Three-index conditions on a few orbitals: HNSNH with its N1–S–N2–H2 dihedral at 120°, (8e, 7o)

The model geometry is planar Cs, with these bond lengths in Å: N1–S 1.53; N2–S 1.55; N1–H1 1.02; N2–H2 1.02. Angles: N2–S–N1 115°, H1–N1–S 114°, H2–N2–S 109°. Dihedrals: N2–S–N1–H1 0°, H2–N2–S–N1 180°. From there the two halves turn rigidly about N2–S, until the dihedral N1–S–N2–H2 is 120°. H is the Coulomb Hamiltonian of 8 electrons in the 7 natural orbitals of a singlet CASSCF/cc-pVDZ solution, with 12 inner orbitals kept full. This finite model is defined by its integrals in double precision, and its lower bounds say nothing about the continuum.

Orbitals (main atomic weights):
1: π(N–S); S 3p 56%, N2 2p 26%
2: σ(N2–H2); N2 2p 55%, H2 1s 29%
3: σ(N2–S); N2 2p 57%, S 3p 35%
4: nonbonding; N1 2p 46%, N2 2p 44%
5: π*(N–S); S 3p 38%, N1 2p 35%
6: σ*(N2–S); S 3p 39%, N2 2p 29%, non-valence 11%
7: σ*(N2–H2); H2 1s 48%, N2 2p 29%, non-valence 11%

The determinant Φ with occupations |2222000⟩ lies at −507.4553 hartree. E is H's lowest singlet eigenvalue, in millihartree (mEh) from there, and −E will be called the correlation energy. On which orbitals must T1 and T2′ be imposed to mend the DQG lower bound?

Energy bounds are rounded outwards (lower ones down, upper ones up). The gaps and percentages that follow come from the printed numbers.

⟨H⟩ is linear in the one- and two-electron density matrices (the moments), so its minimum under conditions that every state obeys is a lower bound, here certified in interval arithmetic. The minimizing moments are called the optimum. With annihilators a, occupations n = a†a and their total N, ⟨B†B⟩ ≥ 0 for any linear combination B of monomials aa (D), a†a† (Q) or a†a (G). For aaa (T1) or a†aa (T2), the three-electron terms cancel in ⟨B†B + BB†⟩ ≥ 0. T2′ is ⟨B†B + CC†⟩ ≥ 0, where C is of type a†aa and B adds single annihilators to it. The moments are spin-invariant, and obey the sum rules ⟨X(N − 8)⟩ = ⟨XS_z⟩ = 0 for X = 1 or a†a.

Full CI (490 singlet functions) gives a state Ψ with the leading weights |2222000⟩ 0.912, |2220200⟩ 0.051, |2211110⟩ 0.0056, |2202020⟩ 0.0050, |2022002⟩ 0.0048, |1212110⟩ 0.0045 and occupations 1.984, 1.978, 1.972, 1.885, 0.131, 0.029, 0.021. Ψ proves E ≤ −105.070 and is numerically exact, so a lower bound's gap to that is its own slack. DQG gives E ≥ −110.99 in 0.3 s, a gap of 5.92 mEh, or 5.6% of the correlation energy.

Restricted to k orbitals, T1 and T2′ are matrices with one row for each operator, or k(2k² − k + 1) spin-adapted rows. The DQG optimum, with (uncertified) occupations 1.981, 1.974, 1.969, 1.882, 0.138, 0.031, 0.025, violates them by over 10⁻⁵ on 2 of the 21 pairs, 17 of the 35 triples and 33 of the 35 quadruples of orbitals. An eigenvalue is the least value of a condition's mean square over B with coefficients of norm 1. Each line below adds the conditions on one of the most violated sets to DQG, or on all sets of a size at once, as separate matrices.
orbitals | rows | lowest eigenvalue | E ≥ | DQG gap closed
{3,6} | 14 | −0.00032 | −110.98 | 0.2%
{4,5} | 14 | −0.00021 | −110.99 | 0%
{2,5,7} | 48 | −0.0014 | −110.95 | 0.7%
{3,6,7} | 48 | −0.0014 | −110.91 | 1.4%
{2,4,7} | 48 | −0.0011 | −110.96 | 0.5%
{2,3,6,7} | 116 | −0.0029 | −110.46 | 9.0%
{1,2,5,7} | 116 | −0.0028 | −110.64 | 5.9%
{2,4,5,7} | 116 | −0.0027 | −110.81 | 3.0%
{1,2,4,5} | 116 | −0.0022 | −110.76 | 3.9%
all pairs | 294 | – | −110.97 | 0.3%
all triples | 1680 | – | −110.65 | 5.7%
all quadruples | 4060 | – | −109.45 | 26%

Now grow the best of those quadruples, 2 [σ(N2–H2)], 3 [σ(N2–S)], 6 [σ*(N2–S)] and 7 [σ*(N2–H2)], by adding each time the orbital that exposes the lowest eigenvalue. The DQG optimum violates T1 on the set. For B = a₆↑a₃↑a₂↑ (braces are anticommutators), {B†, B} = n₂↑n₃↑n₆↑ + (1−n₂↑)(1−n₃↑)(1−n₆↑) = 1 − n₂↑ − n₃↑ − n₆↑ + n₂↑n₃↑ + n₂↑n₆↑ + n₃↑n₆↑ has the mean 0.0007 in Ψ, but −0.0009 in that optimum.
The DQG optimum violates T2′ on the set. For B = a†₇↑a₆↑a₃↑, {B†, B} = n₃↑n₆↑(1−n₇↑) + (1−n₃↑)(1−n₆↑)n₇↑ = n₇↑ + n₃↑n₆↑ − n₃↑n₇↑ − n₆↑n₇↑ has the mean 0.0015 in Ψ, but −0.0005 in that optimum. With 116 rows on {2,3,6,7} (0.3 s), E ≥ −110.46: 9.0% of the DQG gap is closed.

Adding orbital 1, 4 or 5 would expose an eigenvalue of −0.0018, −0.0017 or −0.0017, so 1 [π(N–S)] is next. The previous optimum violates T1 on the enlarged set. Take B₁ = a₆↑a₃↑a₂↑ and B₂ = a₆↑a₃↑a₁↑.
rounded mean of | Ψ | optimum
{B₁†, B₁} = n₂↑n₃↑n₆↑ + (1−n₂↑)(1−n₃↑)(1−n₆↑) = 1 − n₂↑ − n₃↑ − n₆↑ + n₂↑n₃↑ + n₂↑n₆↑ + n₃↑n₆↑ | 0.0007 | 0.0003
{B₂†, B₂} = n₁↑n₃↑n₆↑ + (1−n₁↑)(1−n₃↑)(1−n₆↑) | 0.0009 | 0.0001
{B₁†, B₂} = [n₃↑n₆↑ − (1−n₃↑)(1−n₆↑)]a†₂↑a₁↑ = −(1 − n₃↑ − n₆↑)a†₂↑a₁↑ | −0.0002 | −0.0007
In the last column the cross term's size exceeds the Cauchy–Schwarz limit √(0.0003×0.0001) = 0.0002. For B = B₁ + B₂, ⟨B†B + BB†⟩ = 0.0003 + 0.0001 − 2×0.0007 = −0.0010, against 0.0012 in Ψ.
The previous optimum violates T2′ on the enlarged set. Take B₁ = a†₁↓a₃↑a₁↑ and B₂ = a†₆↓a₆↑a₃↑.
rounded mean of | Ψ | optimum
{B₁†, B₁} = n₁↑(1−n₁↓)n₃↑ + (1−n₁↑)n₁↓(1−n₃↑) = n₁↓ − n₁↑n₁↓ + n₁↑n₃↑ − n₁↓n₃↑ | 0.00356 | 0.00208
{B₂†, B₂} = n₃↑n₆↑(1−n₆↓) + (1−n₃↑)(1−n₆↑)n₆↓ | 0.00104 | 0.00066
{B₁†, B₂} = −[n₃↑ + (1−n₃↑)]a†₁↑a†₆↓a₆↑a₁↓ = −a†₁↑a†₆↓a₆↑a₁↓ | −0.00058 | −0.00144
In the last column the cross term's size exceeds the Cauchy–Schwarz limit √(0.00208×0.00066) = 0.00117. For B = B₁ + 2B₂, ⟨B†B + BB†⟩ = 0.00208 + 4×0.00066 − 4×0.00144 = −0.00104, against 0.00540 in Ψ. With 230 rows on {1,2,3,6,7} (0.5 s), E ≥ −109.69: 22% of the DQG gap is closed.

Adding orbital 4 or 5 would expose an eigenvalue of −0.0033 or −0.0032, so 4 [nonbonding] is next. The previous optimum violates T1 on the enlarged set. For B = a₇↑a₄↓a₂↑, {B†, B} = n₂↑n₄↓n₇↑ + (1−n₂↑)(1−n₄↓)(1−n₇↑) = 1 − n₂↑ − n₄↓ − n₇↑ + n₂↑n₄↓ + n₂↑n₇↑ + n₄↓n₇↑ has the mean 0.0014 in Ψ, but −0.0007 in that optimum.
The previous optimum violates T2′ on the enlarged set. Take B₁ = a†₇↓a₆↑a₃↑ and B₂ = a†₄↓a₆↑a₃↑.
rounded mean of | Ψ | optimum
{B₁†, B₁} = n₃↑n₆↑(1−n₇↓) + (1−n₃↑)(1−n₆↑)n₇↓ = n₇↓ + n₃↑n₆↑ − n₃↑n₇↓ − n₆↑n₇↓ | 0.00108 | 0.00090
{B₂†, B₂} = n₃↑(1−n₄↓)n₆↑ + (1−n₃↑)n₄↓(1−n₆↑) | 0.00079 | −0.00001
{B₁†, B₂} = −[n₃↑n₆↑ − (1−n₃↑)(1−n₆↑)]a†₄↓a₇↓ = (1 − n₃↑ − n₆↑)a†₄↓a₇↓ | −0.00001 | −0.00074
The last column's −0.00001 for B₂ is already impossible, and the cross term makes it worse. For B = B₁ + B₂, ⟨B†B + BB†⟩ = 0.00090 − 0.00001 − 2×0.00074 = −0.00059, against 0.00185 in Ψ. With 402 rows on {1,2,3,4,6,7} (1.3 s), E ≥ −108.48: 42% of the DQG gap is closed.

Orbital 5 [π*(N–S)] comes last. With 644 rows on {1,2,3,4,5,6,7} (4.4 s), E ≥ −105.384: 95% of the DQG gap is closed, and 0.314 mEh (0.30% of the correlation energy) is left.

Leaving one orbital out loses part of the full gain, from DQG to T1 and T2′ on all orbitals:
orbital | occupation in Ψ | E ≥ | share of the full gain lost
1 [π(N–S)] | 1.984 | −108.77 | 60%
2 [σ(N2–H2)] | 1.978 | −109.33 | 70%
3 [σ(N2–S)] | 1.972 | −108.61 | 58%
4 [nonbonding] | 1.885 | −108.53 | 56%
5 [π*(N–S)] | 0.131 | −108.48 | 55%
6 [σ*(N2–S)] | 0.029 | −108.59 | 57%
7 [σ*(N2–H2)] | 0.021 | −108.87 | 62%